An exotic atom with two τ⁻, three K⁻ and one μ⁻ around a charge 6

Two τ⁻, three K⁻ and one μ⁻, with masses rounded to 17, 14/3 and 1, move in the continuum around a fixed point charge, with Coulomb forces alone: H = Σ (pᵢ²/(2mᵢ) − 6/rᵢ) + Σ 1/rᵢⱼ. The τ⁻ are spin-½ fermions. The K⁻ are bosons. Bound the lowest energy E.

Final and intermediate bounds are rounded outwards (lower ones down, upper ones up). Gaps come from the printed bounds.

1. No repulsion. The 1s orbitals have exponents 102, 28 and 6 and energies −306, −84 and −18, so E ≥ −2·306 − 3·84 − 18 = −882.

2. Pair projections. By Cauchy–Schwarz, 1/rᵢⱼ is at least 1/⟨rᵢⱼ⟩ times the projector on both being in 1s. For 1s exponents a and b, ⟨r⟩ = 3/(2a) + 3/(2b) − (3a² + 7ab + 3b²)/(2(a + b)³). With lengths in units of 1/6:
τ⁻τ⁻: ⟨r⟩ = 35/(16·17) ≤ 0.1287, and 6/0.1287 ≥ 46.62
τ⁻K⁻: ⟨r⟩ = 3/34 + 3/(28/3) − (3·17² + 7·17·(14/3) + 3·(14/3)²)/(2·(65/3)³) ≤ 0.3366, and 6/0.3366 ≥ 17.82
τ⁻μ⁻: ⟨r⟩ = 3/34 + 3/2 − (3·17² + 7·17 + 3·1²)/(2·18³) ≤ 1.504, and 6/1.504 ≥ 3.98
K⁻K⁻: ⟨r⟩ = 35/(16·(14/3)) ≤ 0.4688, and 6/0.4688 ≥ 12.79
K⁻μ⁻: ⟨r⟩ = 3/(28/3) + 3/2 − (3·(14/3)² + 7·(14/3) + 3·1²)/(2·(17/3)³) ≤ 1.544, and 6/1.544 ≥ 3.88
Leaving 1s costs at least 229.5 for τ⁻, 63 for K⁻ and 13.5 for μ⁻. The projectors commute, so it's enough to list the extra energy by how many of each species stay in 1s:
(2, 3, 1): 46.62 + 6·17.82 + 2·3.98 + 3·12.79 + 3·3.88 = 211.51
(2, 3, 0): 13.5 + 46.62 + 6·17.82 + 3·12.79 = 205.41
(2, 2, 1): 63 + 46.62 + 4·17.82 + 2·3.98 + 12.79 + 2·3.88 = 209.41
(2, 2, 0): 63 + 13.5 + 46.62 + 4·17.82 + 12.79 = 207.19
(2, 1, 1): 2·63 + 46.62 + 2·17.82 + 2·3.98 + 3.88 = 220.1
(2, 1, 0): 2·63 + 13.5 + 46.62 + 2·17.82 = 221.76
(2, 0, 1): 3·63 + 46.62 + 2·3.98 = 243.58
(2, 0, 0): 3·63 + 13.5 + 46.62 = 249.12
(1, 3, 1): 229.5 + 3·17.82 + 3.98 + 3·12.79 + 3·3.88 = 336.95
In all other cases the excitations alone cost more than the first row. The least is at (2, 3, 0), so E ≥ −882 + 205.41 ≥ −676.6.

3. A trial state. The orbital e^(−ar) has ⟨p²⟩ = a² and ⟨1/r⟩ = a, and repels e^(−br) by ab(a² + 3ab + b²)/(a + b)³. Use e^(−96r) for τ⁻, e^(−17r) for K⁻ and e^(−r) for μ⁻, with opposite spins for the two τ⁻.
τ⁻: 96²/34 − 6·96 ≤ −304.9
K⁻: 17²/(28/3) − 6·17 ≤ −71.0
μ⁻: 1²/2 − 6 = −5.5
τ⁻τ⁻: ⟨1/r⟩ = 5·96/8 = 60
τ⁻K⁻: ⟨1/r⟩ = 96·17·(96² + 3·96·17 + 17²)/113³ ≤ 16.29
τ⁻μ⁻: ⟨1/r⟩ = 96·(96² + 3·96 + 1²)/97³ ≤ 1.00
K⁻K⁻: ⟨1/r⟩ = 5·17/8 ≤ 10.63
K⁻μ⁻: ⟨1/r⟩ = 17·(17² + 3·17 + 1²)/18³ ≤ 1.00
E ≤ −2·304.9 − 3·71.0 − 5.5 + 60 + 6·16.29 + 2 + 3·10.63 + 3 ≤ −633.6.

Result: −676.6 ≤ E ≤ −633.6. The gap is 17.3% of the trial energy's rise above step 1, 248.4. The trial orbitals correspond to charges of about 5.65 for τ⁻, 3.64 for K⁻ and 1.00 for μ⁻. Step 2 is limited by the escape of one μ⁻ from 1s, which saves 6.1 against (2, 3, 1).

Second case. Two τ⁻, three K⁻ and one μ⁻, with masses rounded to 17, 14/3 and 1, move in the continuum around a fixed point charge, with Coulomb forces alone: H = Σ (pᵢ²/(2mᵢ) − 12/rᵢ) + Σ 1/rᵢⱼ.

1. No repulsion. The 1s orbitals have exponents 204, 56 and 12 and energies −1224, −336 and −72, so E ≥ −2·1224 − 3·336 − 72 = −3528.

2. Pair projections. With lengths in units of 1/12:
τ⁻τ⁻: ⟨r⟩ = 35/(16·17) ≤ 0.1287, and 12/0.1287 ≥ 93.24
τ⁻K⁻: ⟨r⟩ = 3/34 + 3/(28/3) − (3·17² + 7·17·(14/3) + 3·(14/3)²)/(2·(65/3)³) ≤ 0.3366, and 12/0.3366 ≥ 35.65
τ⁻μ⁻: ⟨r⟩ = 3/34 + 3/2 − (3·17² + 7·17 + 3·1²)/(2·18³) ≤ 1.504, and 12/1.504 ≥ 7.97
K⁻K⁻: ⟨r⟩ = 35/(16·(14/3)) ≤ 0.4688, and 12/0.4688 ≥ 25.59
K⁻μ⁻: ⟨r⟩ = 3/(28/3) + 3/2 − (3·(14/3)² + 7·(14/3) + 3·1²)/(2·(17/3)³) ≤ 1.544, and 12/1.544 ≥ 7.77
Leaving 1s costs at least 918 for τ⁻, 252 for K⁻ and 54 for μ⁻.
(2, 3, 1): 93.24 + 6·35.65 + 2·7.97 + 3·25.59 + 3·7.77 = 423.16
(2, 3, 0): 54 + 93.24 + 6·35.65 + 3·25.59 = 437.91
(2, 2, 1): 252 + 93.24 + 4·35.65 + 2·7.97 + 25.59 + 2·7.77 = 544.91
(2, 2, 0): 252 + 54 + 93.24 + 4·35.65 + 25.59 = 567.43
(1, 3, 1): 918 + 3·35.65 + 7.97 + 3·25.59 + 3·7.77 = 1133
In all other cases the excitations alone cost more than the first row. The least is at (2, 3, 1), so E ≥ −3528 + 423.16 ≥ −3104.9.

3. A trial state. Use e^(−200r) for τ⁻, e^(−45r) for K⁻ and e^(−7r) for μ⁻, with opposite spins for the two τ⁻.
τ⁻: 200²/34 − 12·200 ≤ −1223.5
K⁻: 45²/(28/3) − 12·45 ≤ −323.0
μ⁻: 7²/2 − 12·7 = −59.5
τ⁻τ⁻: ⟨1/r⟩ = 5·200/8 = 125
τ⁻K⁻: ⟨1/r⟩ = 200·45·(200² + 3·200·45 + 45²)/245³ ≤ 42.25
τ⁻μ⁻: ⟨1/r⟩ = 200·7·(200² + 3·200·7 + 7²)/207³ ≤ 6.99
K⁻K⁻: ⟨1/r⟩ = 5·45/8 ≤ 28.13
K⁻μ⁻: ⟨1/r⟩ = 45·7·(45² + 3·45·7 + 7²)/52³ ≤ 6.77
E ≤ −2·1223.5 − 3·323.0 − 59.5 + 125 + 6·42.25 + 2·6.99 + 3·28.13 + 3·6.77 ≤ −2978.3.

Result: −3104.9 ≤ E ≤ −2978.3. The gap is 23.0% of the trial energy's rise above step 1, 549.7. The trial orbitals correspond to charges of about 11.8 for τ⁻, 9.64 for K⁻ and 7.00 for μ⁻.

Third case. Two τ⁻, three K⁻ and one μ⁻, with masses rounded to 17, 14/3 and 1, move in the continuum around a fixed point charge, with Coulomb forces alone: H = Σ (pᵢ²/(2mᵢ) − 20/rᵢ) + Σ 1/rᵢⱼ.

1. No repulsion. The 1s orbitals have exponents 340, 280/3 and 20 and energies −3400, −2800/3 and −200, so E ≥ −2·3400 − 3·(2800/3) − 200 = −9800.

2. Pair projections. With lengths in units of 1/20:
τ⁻τ⁻: ⟨r⟩ = 35/(16·17) ≤ 0.1287, and 20/0.1287 ≥ 155.4
τ⁻K⁻: ⟨r⟩ = 3/34 + 3/(28/3) − (3·17² + 7·17·(14/3) + 3·(14/3)²)/(2·(65/3)³) ≤ 0.3366, and 20/0.3366 ≥ 59.4
τ⁻μ⁻: ⟨r⟩ = 3/34 + 3/2 − (3·17² + 7·17 + 3·1²)/(2·18³) ≤ 1.504, and 20/1.504 ≥ 13.2
K⁻K⁻: ⟨r⟩ = 35/(16·(14/3)) ≤ 0.4688, and 20/0.4688 ≥ 42.6
K⁻μ⁻: ⟨r⟩ = 3/(28/3) + 3/2 − (3·(14/3)² + 7·(14/3) + 3·1²)/(2·(17/3)³) ≤ 1.544, and 20/1.544 ≥ 12.9
Leaving 1s costs at least 2550 for τ⁻, 700 for K⁻ and 150 for μ⁻.
(2, 3, 1): 155.4 + 6·59.4 + 2·13.2 + 3·42.6 + 3·12.9 = 704.7
(2, 3, 0): 150 + 155.4 + 6·59.4 + 3·42.6 = 789.6
(2, 2, 1): 700 + 155.4 + 4·59.4 + 2·13.2 + 42.6 + 2·12.9 = 1187.8
(1, 3, 1): 2550 + 3·59.4 + 13.2 + 3·42.6 + 3·12.9 = 2907.9
In all other cases the excitations alone cost more than the first row. The least is at (2, 3, 1), so E ≥ −9800 + 704.7 ≥ −9096.

3. A trial state. Use e^(−330r) for τ⁻, e^(−83r) for K⁻ and e^(−15r) for μ⁻, with opposite spins for the two τ⁻.
τ⁻: 330²/34 − 20·330 ≤ −3397
K⁻: 83²/(28/3) − 20·83 ≤ −921
μ⁻: 15²/2 − 20·15 ≤ −187
τ⁻τ⁻: ⟨1/r⟩ = 5·330/8 ≤ 206.3
τ⁻K⁻: ⟨1/r⟩ = 330·83·(330² + 3·330·83 + 83²)/413³ ≤ 77.0
τ⁻μ⁻: ⟨1/r⟩ = 330·15·(330² + 3·330·15 + 15²)/345³ ≤ 15.0
K⁻K⁻: ⟨1/r⟩ = 5·83/8 ≤ 51.9
K⁻μ⁻: ⟨1/r⟩ = 83·15·(83² + 3·83·15 + 15²)/98³ ≤ 14.4
E ≤ −2·3397 − 3·921 − 187 + 206.3 + 6·77.0 + 2·15.0 + 3·51.9 + 3·14.4 ≤ −8846.

Result: −9096 ≤ E ≤ −8846. The gap is 26.2% of the trial energy's rise above step 1, 954. The trial orbitals correspond to charges of about 19.4 for τ⁻, 17.8 for K⁻ and 15.0 for μ⁻.